Proving Temple's hypothesis for ¹A₁, ³B₂ and ³A₁ in BeH₂⁴⁺ (isosceles triangle with apex angle 120°, R = 0.8 bohr)

Two electrons move in the continuum around fixed nuclei: H(1) and H(2) are each a distance R from Be, at an angle of 120°, where R = 0.8. In atomic units Ĥ = h₁ + h₂ + 1/r₁₂, with h = −∇²/2 − 1/r_H(1) − 4/r_Be − 1/r_H(2). Energies omit the nuclear repulsion, 2·4/0.8 + 1/1.386 ≈ 10.722. The point group is C2v, with H(1) at (0, 0.69, −0.27), Be at (0, 0, 0.13) and H(2) at (0, −0.69, −0.27). In each of the sectors ¹A₁ (totally symmetric), ³B₂ (transforming like y) and ³A₁, the levels are E₀ ≤ E₁ ≤ …, with each multiplet counted once. How much repulsion must a bound on E₁ keep for Temple's inequality to bound E₀?

Bounds are rounded outwards (lower ones and ρ down, upper ones up). Gaps and widths come from the printed numbers, and the gaps are rounded up.

For a normalized ψ of K symmetrized correlated Gaussians, λ = ⟨Ĥ⟩ is an upper bound and r = (Ĥ − λ)ψ is the residual. If λ < ρ ≤ E₁, then (Ĥ − E₀)(Ĥ − ρ) ≥ 0, which gives Temple's E₀ ≥ λ − ‖r‖²/(ρ − λ). Even with half its kinetic energy, h is certified to stay above −19.1. So with T the electrons' kinetic energy and any s > 0, Ĥ + c ≥ (T + s)/2 for c = 38.2 + s/2. Dividing the product by Ĥ + c discounts the residual's short wavelengths, and gives the weighted bound E₀ ≥ λ − μ(ρ + c)/(ρ − λ) for a certified μ ≥ 2⟨r|(T + s)⁻¹|r⟩. Both norms are rounded up far enough to cover the rounding of λ.

The states of h below −0.9 are counted by the eigenvalues above 1 of its Birman–Schwinger kernel. Expanding that in 1950 Sturmians, with a bound on the rest, shows that eigenvalue number 31 is at most 0.909, so there are only 30: 13×a₁ + 7×b₂ + 7×b₁ + 3×a₂. Gaussian orbitals |i⟩ approximate those, and 3×b₁ + 6×a₁ + 3×b₂ + a₂ more, marked °, allow for correlation. Bounds on their residuals prove h ≥ Σ eᵢ|i⟩⟨i| − 0.9(1 − P), where P projects on all 43. These are the main ones used below, with their radius about the centre of charge, their mean inverse distance from each kind of centre (which shows where they sit) and their e:

orbital | √⟨r²⟩ | ⟨1/r_H(1)⟩ | ⟨1/r_Be⟩ | e
1a₁ | 0.444 | 1.27 | 4.00 | −10.512
1b₂ | 1.01 | 1.38 | 1.25 | −4.384
2a₁ | 1.06 | 1.21 | 1.34 | −4.152
3a₁ | 1.4 | 0.77 | 1.18 | −3.421
4a₁ | 1.8 | 0.76 | 0.68 | −2.115
2b₂ | 1.8 | 0.71 | 0.69 | −2.060
3b₂ | 2.4 | 0.59 | 0.59 | −1.920
6a₁ | 2.3 | 0.55 | 0.61 | −1.870
7a₁ | 2.8 | 0.43 | 0.57 | −1.663
4b₂ | 3.4 | 0.40 | 0.39 | −1.153
13a₁ | 4.8 | 0.27 | 0.33 | −0.979
14a₁° | 2.6 | 0.84 | 0.89 | −0.279
8b₂° | 2.1 | 0.95 | 1.16 | −0.229
15a₁° | 2.2 | 1.18 | 1.06 | −0.210
9b₂° | 1.9 | 1.46 | 1.09 | −0.096
18a₁° | 0.87 | 1.45 | 2.57 | 2.315
19a₁° | 0.73 | 1.21 | 5.98 | 6.942

Without repulsion a configuration has its bare energy, the sum of its e. A state with an electron outside P is only known to lie above −10.512 − 0.9 = −11.412, a ceiling on every bound from these orbitals. Bazley's projection restores part of the repulsion: by Cauchy–Schwarz, 1/r₁₂ is at least the operator that is (Q r₁₂ Q)⁻¹ on a set Q of configurations and 0 elsewhere, so that replacement lowers every level. A bound is set either by an eigenvalue of the matrix inside Q or by something left outside. Q starts from the lowest two configurations. Each later step adds the lowest one outside if that holds the bound down, and otherwise the one that gains most at that step. The first few give a certificate: with their bare energies D on a diagonal and a rounded matrix M ≥ Q r₁₂ Q, completing squares in D + M⁻¹ − x leaves as many negative ones as there are eigenvalues below x. That is done with the exact M⁻¹ and shown rounded, without terms under 0.0005, and rounding M and x can leave it a little below the table's row for the same configurations. The conclusions use each table's last row, and not these short certificates. Each table also shows how far below λ the two bounds on E₀ fall with that ρ, rounded up.

¹A₁ has 19·20/2 (a₁⊗a₁) + 10·11/2 (b₂⊗b₂) + 10·11/2 (b₁⊗b₁) + 4·5/2 (a₂⊗a₂) = 310 configurations. With K = 128 (22 s), λ = −18.6648033, ‖r‖² = 1.21, s = 10, c = 43.2 and μ = 4.54×10⁻⁶.

added to Q | its bare energy | ρ set by | ρ | ρ − λ | Temple gap | weighted gap
nothing |  | 1a₁ 2a₁ | −14.664 | 4.0008033 | 0.303 | 0.0000324
(1a₁)² | −10.512 − 10.512 = −21.024 | 1a₁ 2a₁ | −14.664 | 4.0008033 | 0.303 | 0.0000324
1a₁ 2a₁ | −10.512 − 4.152 = −14.664 | 1a₁ 3a₁ | −13.933 | 4.7318033 | 0.256 | 0.0000281
1a₁ 3a₁ | −10.512 − 3.421 = −13.933 | Q's matrix | −13.684 | 4.9808033 | 0.243 | 0.0000270
1a₁ 6a₁ | −10.512 − 1.870 = −12.382 | Q's matrix | −13.659 | 5.0058033 | 0.242 | 0.0000268
1a₁ 15a₁° | −10.512 − 0.210 = −10.722 | Q's matrix | −13.639 | 5.0258033 | 0.241 | 0.0000268
1a₁ 18a₁° | −10.512 + 2.315 = −8.197 | Q's matrix | −13.621 | 5.0438033 | 0.240 | 0.0000267
all 310 |  | Q's matrix | −13.500 | 5.1648033 | 0.235 | 0.0000262

Dropping the repulsion already gives ρ > λ. For the first three, with x = −13.686:

rows of M | rows of M⁻¹, to four decimals | diagonal of D + M⁻¹ − x
0.545  −0.118  −0.134 | 1.9247  0.1975  0.1915 | −5.4133
−0.118  1.054  0.099 | 0.1975  0.9762  −0.0564 | −0.0018
−0.134  0.099  1.245 | 0.1915  −0.0564  0.8283 | 0.5813

The quadratic form is about −5.413(v₁ − 0.036v₂ − 0.035v₃)² + 0.588(v₃ − 0.084v₂)² + 0.0012v₂². Outside Q nothing is below 1a₁ 4a₁ at −12.627, so E₁ ≥ −13.686, against the table's −13.684.

³B₂ has 19·10 (a₁⊗b₂) + 10·4 (b₁⊗a₂) = 230 configurations. With K = 256 (72 s), λ = −13.8425426, ‖r‖² = 0.846, s = 10, c = 43.2 and μ = 3.42×10⁻⁶.

added to Q | its bare energy | ρ set by | ρ | ρ − λ | Temple gap | weighted gap
nothing |  | 1a₁ 2b₂ | −12.572 | 1.2705426 | 0.666 | 0.0000825
1a₁ 1b₂ | −10.512 − 4.384 = −14.896 | 1a₁ 2b₂ | −12.572 | 1.2705426 | 0.666 | 0.0000825
1a₁ 2b₂ | −10.512 − 2.060 = −12.572 | 1a₁ 3b₂ | −12.432 | 1.4105426 | 0.600 | 0.0000747
1a₁ 3b₂ | −10.512 − 1.920 = −12.432 | Q's matrix | −11.999 | 1.8435426 | 0.459 | 0.0000579
1a₁ 4b₂ | −10.512 − 1.153 = −11.665 | Q's matrix | −11.991 | 1.8515426 | 0.457 | 0.0000577
1a₁ 9b₂° | −10.512 − 0.096 = −10.608 | Q's matrix | −11.984 | 1.8585426 | 0.456 | 0.0000575
1a₁ 8b₂° | −10.512 − 0.229 = −10.741 | Q's matrix | −11.976 | 1.8665426 | 0.454 | 0.0000573
all 230 |  | Q's matrix | −11.957 | 1.8855426 | 0.449 | 0.0000567

Dropping the repulsion already gives ρ > λ. For the first three, with x = −12:

rows of M | rows of M⁻¹, to four decimals | diagonal of D + M⁻¹ − x
1.079  −0.033  −0.261 | 0.9539  0.0176  0.1098 | −1.9421
−0.033  1.745  0.007 | 0.0176  0.5734  0.0003 | 0.0014
−0.261  0.007  2.267 | 0.1098  0.0003  0.4537 | 0.0217

The quadratic form is about −1.942(v₁ − 0.009v₂ − 0.057v₃)² + 0.0280(v₃ + 0.045v₂)² + 0.0015v₂². Outside Q nothing is below 1a₁ 4b₂ at −11.665, so E₁ ≥ −12, against the table's −11.999.

³A₁ has 19·18/2 (a₁⊗a₁) + 10·9/2 (b₂⊗b₂) + 10·9/2 (b₁⊗b₁) + 4·3/2 (a₂⊗a₂) = 267 configurations. With K = 256 (57 s), λ = −13.671551, ‖r‖² = 1.41, s = 10, c = 43.2 and μ = 1.11×10⁻⁵.

added to Q | its bare energy | ρ set by | ρ | ρ − λ | Temple gap | weighted gap
nothing |  | 1a₁ 3a₁ | −13.933 | −0.261449 | no bound | no bound
1a₁ 2a₁ | −10.512 − 4.152 = −14.664 | Q's matrix | −13.783 | −0.111449 | no bound | no bound
1a₁ 3a₁ | −10.512 − 3.421 = −13.933 | Q's matrix | −13.150 | 0.521551 | 2.71 | 0.000640
1a₁ 7a₁ | −10.512 − 1.663 = −12.175 | Q's matrix | −13.128 | 0.543551 | 2.60 | 0.000615
1a₁ 14a₁° | −10.512 − 0.279 = −10.791 | Q's matrix | −13.119 | 0.552551 | 2.56 | 0.000605
1a₁ 13a₁ | −10.512 − 0.979 = −11.491 | Q's matrix | −13.107 | 0.564551 | 2.50 | 0.000592
1a₁ 19a₁° | −10.512 + 6.942 = −3.570 | Q's matrix | −13.101 | 0.570551 | 2.48 | 0.000586
all 267 |  | Q's matrix | −13.060 | 0.611551 | 2.31 | 0.000548

In this order it takes two configurations to lift ρ above λ. For the first three, with x = −13.13:

rows of M | rows of M⁻¹, to four decimals | diagonal of D + M⁻¹ − x
1.135  −0.073  0.004 | 0.8844  0.0517  0.0057 | −0.6496
−0.073  1.289  −0.359 | 0.0517  0.8095  0.1105 | 0.0065
0.004  −0.359  2.627 | 0.0057  0.1105  0.3958 | 1.3508

The quadratic form is about 1.351(v₃ + 0.004v₁ + 0.082v₂)² − 0.650(v₁ − 0.079v₂)² + 0.0015v₂². Outside Q nothing is below 1a₁ 4a₁ at −12.627, so E₁ ≥ −13.13, against the table's −13.128.

Below, E₀ is enclosed by λ and the smallest gap. Separate Ritz calculations bound E₁ from above. The width of E₀'s enclosure is given relative to the ionization energy (the ion's ground energy, from a separate trial function, less this level's upper bound: −10.510 + 18.664 = 8.154 for ¹A₁, −10.510 + 13.842 = 3.332 for ³B₂, −10.510 + 13.671 = 3.161 for ³A₁).

sector | leading configurations of E₀ → E₁ (uncertified) | E₀ | width | E₁ | E₁ − E₀
¹A₁ | (1a₁)² (98%) → 1a₁ 2a₁ (95%) | [−18.6648295, −18.6648033] | 0.00032% | [−13.5, −13.439] | [5.164, 5.226]
³B₂ | 1a₁ 1b₂ (98%) → 1a₁ 2b₂ (92%) | [−13.8425993, −13.8425426] | 0.0017% | [−11.957, −11.938] | [1.885, 1.905]
³A₁ | 1a₁ 2a₁ (97%) → 1a₁ 3a₁ (96%) | [−13.672099, −13.671551] | 0.017% | [−13.06, −13.049] | [0.611, 0.624]

The second Ritz value of ψ's Gaussians, −13.319 in ¹A₁ and −11.895 in ³B₂, is above E₁ and would be a false ρ. The lowest triplet is ³B₂, as the same methods give ³A₁ ≥ −13.672099, ³B₁ ≥ −13.232 and ³A₂ ≥ −11.911.